Is OBOBO linear or bent?

Let ρ be the departure of the B–O–B angle of OBOBO from 180°, in radians, and model the bend as motion in a whole plane with radius ρ. In cm⁻¹,

H = −0.966∇² + V, V = −1980ρ² + 1567ρ⁴.

V was fitted to MP2/def2-TZVPP energies along a relaxed scan to ρ = 1.3 (rms error 10 cm⁻¹), and K = 0.966 comes from the mass-weighted length of that path's inner part; the rounded numbers define H. Its levels E(n, ℓ) have n radial nodes and angular momentum ℓ. Bound γ = 1 − 4[E(0,1) − E(0,0)]/[E(1,0) − E(0,0)], which is −1 for a harmonic linear molecule and +1 for a rigidly bent one. All claims are about this model, not about experiment.

Bounds, including derived ones, are rounded outwards (lower ones down, upper ones up). Slacks come from the printed numbers.

V is lowest, −625.46, at an angle of 134.5°. Put t = ρ². The uncertainty relation in sector ℓ is ⟨−∇²⟩⟨t⟩ ≥ (ℓ + 1)², so a line under V(t) gives a bound. V exceeds its tangent at t = b by 1567(t − b)². For ℓ = 0, b = 0.6326 gives −627.09 + 2√(0.966·2.5684), so E(0,0) ≥ −624. For ℓ = 1, b = 0.635 gives −631.85 + 4√(0.966·10.09), so E(0,1) ≥ −620. For ℓ = 2, b = 0.639 gives −639.84 + 6√(0.966·22.626), so E(0,2) ≥ −612.

From above, the radial function ρ^p exp(−kt) has ⟨tʲ⟩ = (p + 1)…(p + j)/(2k)ʲ and kinetic energy 2Kk(1 + ℓ²/p), or 2Kk at ℓ = 0. For ℓ = 0, p = 19 and k = 16.2 give kinetic energy 31.298 and ⟨V⟩ = −1222.222 + 626.943, so E(0,0) ≤ −563.98. For ℓ = 1, p = 19 and k = 16.2 give kinetic energy 32.946 and ⟨V⟩ = −1222.222 + 626.943, so E(0,1) ≤ −562.33. For ℓ = 2, p = 19 and k = 16.1 give kinetic energy 37.654 and ⟨V⟩ = −1229.814 + 634.756, so E(0,2) ≤ −557.40.

Barta's bound, the least local energy Hψ/ψ of a nodeless radial function, can follow the shape of V. The function exp(−32.277t)(1 + 1.49t)^41 has local energy

(−111.333 − 4816.19t + 6652.14t² − 8663.22t³ + 3478.9t⁴)/(1 + 1.49t)²,

which dips to −565.613 at t = 0.46 and −565.599 at t = 0.78. The table gives its minimum, checked by Sturm's theorem, and each bound's slack, which is its distance to the opposite bound in the last row of the final table, relative to the zero-point energy 60.64.

ℓ | Barta's function | bound | slack | slack of the tangent | slack from above
0 | exp(−32.277t)(1 + 1.49t)^41 | −565.62 | 1.3% | 98% | 1.4%
1 | ρ exp(−33.378t)(1 + 1.33t)^44 | −563.88 | 1.2% | 94% | 1.4%
2 | ρ² exp(−34.225t)(1 + 1.19t)^47 | −558.84 | 1.1% | 89% | 1.3%

E(1,0) has a node, so Barta's bound does not reach it. Write V = −1504.9468 + 1091.32ρ² + 1567(ρ² − 0.98)², and replace the square of R = ρ² − 0.98 by RPR ≤ R², where P projects on N states of the oscillator in front, as Bazley and Fox do. That lowers every level and leaves a finite matrix. With Ritz values from above, in N + 1 states:

N | E(0,0) | E(0,1) | E(0,2) | E(1,0) | γ | time
3 | [−1053, −352] | [−988, −394] | [−925, −424] | [−921, −123] | no bound | 9 ms
6 | [−677, −542] | [−621, −551] | [−577, −553] | [−531, −368] | [−45, 1] | 10 ms
9 | [−566.0, −564.6] | [−563.65, −563.07] | [−558.33, −558.16] | [−451.4, −445.6] | [0.896, 0.969] | 20 ms
12 | [−564.8222, −564.8140] | [−563.1582, −563.1564] | [−558.19936, −558.19896] | [−446.21, −446.09] | [0.94381, 0.94422] | 20 ms
15 | [−564.81529, −564.81526] | [−563.15681, −563.15678] | [−558.19904, −558.19901] | [−446.11159, −446.11089] | [0.944112, 0.944115] | 30 ms

So in this model OBOBO is close to the bent limit. Its ground level lies below the barrier to linearity, by about 565 cm⁻¹. E(1,0) − E(0,2), which is zero for an oscillator, lies in [112.08, 112.09].

Gaps and ratios use the printed bounds unless stated. Intermediate decimals and uncertified values are each rounded from full precision. The verdict uses the row N = 15.